Six quantum particles joined as a network of 7 bonds: bounds from springs

Six distinguishable particles of mass 1 move in the three-dimensional continuum at zero total momentum. They are bonded along 12, 13, 14, 15, 25, 34, 46, and H = Σpᵢ²/2mᵢ + Σ_bonds v(r), with ħ = 1. Bound the ground-state energy E for v = ln r and v = r⁴.

Bounds are rounded outwards (lower ones down, upper ones up), and the constants in their formulas in the safe direction. Percentages come from the printed numbers.

If the kinetic energy is at least Σap², with each p conjugate to its bond, then E is at least the sum of the lowest levels e(a) of ap² + v. The naive split divides each particle's 1/2m equally among its bonds. Any springs kr²/2 on the bonds give a split that wastes nothing: if their ground state has ⟨r²⟩ = (3/2)D on a bond, then a = kD²/2 and p = Σₗ⟨rₗ·r⟩pₗ/⟨r²⟩ (optimized Hall–Post). In the tables D, a and e are rounded down in turn, and sums count each bond of a row. For k = 1 the normal modes' z = ω² solve (z − 3)(z⁴ − 11z³ + 39z² − 49z + 18) = 0, and are 0.631, 1.47, 3, 3.79, 5.11, so Σω = ΣD ≈ 7.95.
bonds | naive a | D | a
12, 15 | 1/8 + 1/4 = 3/8 | 1.095081 | 0.599601
13 | 1/8 + 1/4 = 3/8 | 1.096948 | 0.601647
14 | 1/8 + 1/6 = 7/24 | 1.056333 | 0.557919
25 | 1/4 + 1/4 = 1/2 | 1.154700 | 0.666666
34 | 1/4 + 1/6 = 5/12 | 1.121555 | 0.628942
46 | 1/6 + 1/2 = 2/3 | 1.327037 | 0.880513

For v = ln r, scaling gives e(a) ≥ 1.04433 + (ln a)/2. The best springs obey k ∝ 1/D, solved by iteration (0.04 s) and rounded.
bond | naive e | e at k = 1 | tuned k | D | a | e
12 (×2) | 0.5539 | 0.78858 | 0.95 | 1.12928 | 0.60575 | 0.79368
13 | 0.5539 | 0.79028 | 0.96 | 1.12003 | 0.60214 | 0.79069
14 | 0.4282 | 0.75255 | 1 | 1.07526 | 0.57809 | 0.77031
25 | 0.6977 | 0.84159 | 0.89 | 1.21045 | 0.65200 | 0.83047
34 | 0.6065 | 0.81247 | 0.93 | 1.15931 | 0.62495 | 0.80928
46 | 0.8415 | 0.98070 | 0.67 | 1.60155 | 0.85926 | 0.96848
Summing over bonds gives E ≥ 4.2356 (naive), 5.75475 (k = 1) and 5.75659 (tuned k). Parabolas α + 0.385 kr²/2 that touch v lie above it, so envelope theory gives Σα + (3/2)Σω ≤ 0.2073 + 11.2870 × √0.385, and E ≤ 7.2107. A Gaussian with variances sD has ⟨H⟩ ≤ 2.8218/s + 3.5 ln s + 3.1732, so E ≤ 5.9194 at s = 0.806. Write it as exp(−ρ²/4s). Any function of this hyperradius ρ sees at most −0.75248∇² + 7 ln ρ − 6.0664 in 15 dimensions, the operator that reproduces those terms, so E ≤ 5.8810. A sum of 50 Gaussians reaches 5.8070 (12 s).
Thus 5.75659 ≤ E ≤ 5.8070. Relative to ⟨T⟩ = 3.5, the three splits fall short by 45%, 1.5% and 1.4%, and the envelope misses by 40%. Tuning the springs closes 4% of the gap left at k = 1.

For v = r⁴, scaling gives e(a) ≥ 3.79967 a^(2/3). The best springs obey k ∝ D, solved by iteration (0.04 s) and rounded.
bond | naive e | e at k = 1 | tuned k | D | a | e
12 (×2) | 1.975 | 2.70180 | 0.88 | 1.164396 | 0.596559 | 2.69265
13 | 1.975 | 2.70794 | 0.88 | 1.170939 | 0.603283 | 2.71285
14 | 1.671 | 2.57509 | 0.85 | 1.133649 | 0.546193 | 2.53888
25 | 2.393 | 2.89968 | 0.91 | 1.217161 | 0.674073 | 2.92112
34 | 2.119 | 2.78924 | 0.89 | 1.191638 | 0.631900 | 2.79798
46 | 2.899 | 3.49062 | 1 | 1.332889 | 0.888296 | 3.51116
Summing over bonds gives E ≥ 15.007 (naive), 19.86617 (k = 1) and 19.86729 (tuned k). Parabolas α + 4 kr²/2 that touch v lie below it, so envelope theory gives Σα + (3/2)Σω ≥ −5.666 + 11.316 × √4, and E ≥ 16.966. A Gaussian with variances sD has ⟨H⟩ ≤ 2.8292/s + 150.69 s², so E ≤ 20.118 at s = 0.211. Functions of its hyperradius see at most −0.75446∇² + 0.59095 ρ⁴ in 15 dimensions, so E ≤ 20.040. A sum of 50 Gaussians reaches 19.928 (1.9 s).
Thus 19.86729 ≤ E ≤ 19.928. Relative to the best upper bound, the three splits fall short by 25%, 0.31% and 0.30%, and the envelope misses by 15%. Tuning the springs closes 2% of the gap left at k = 1.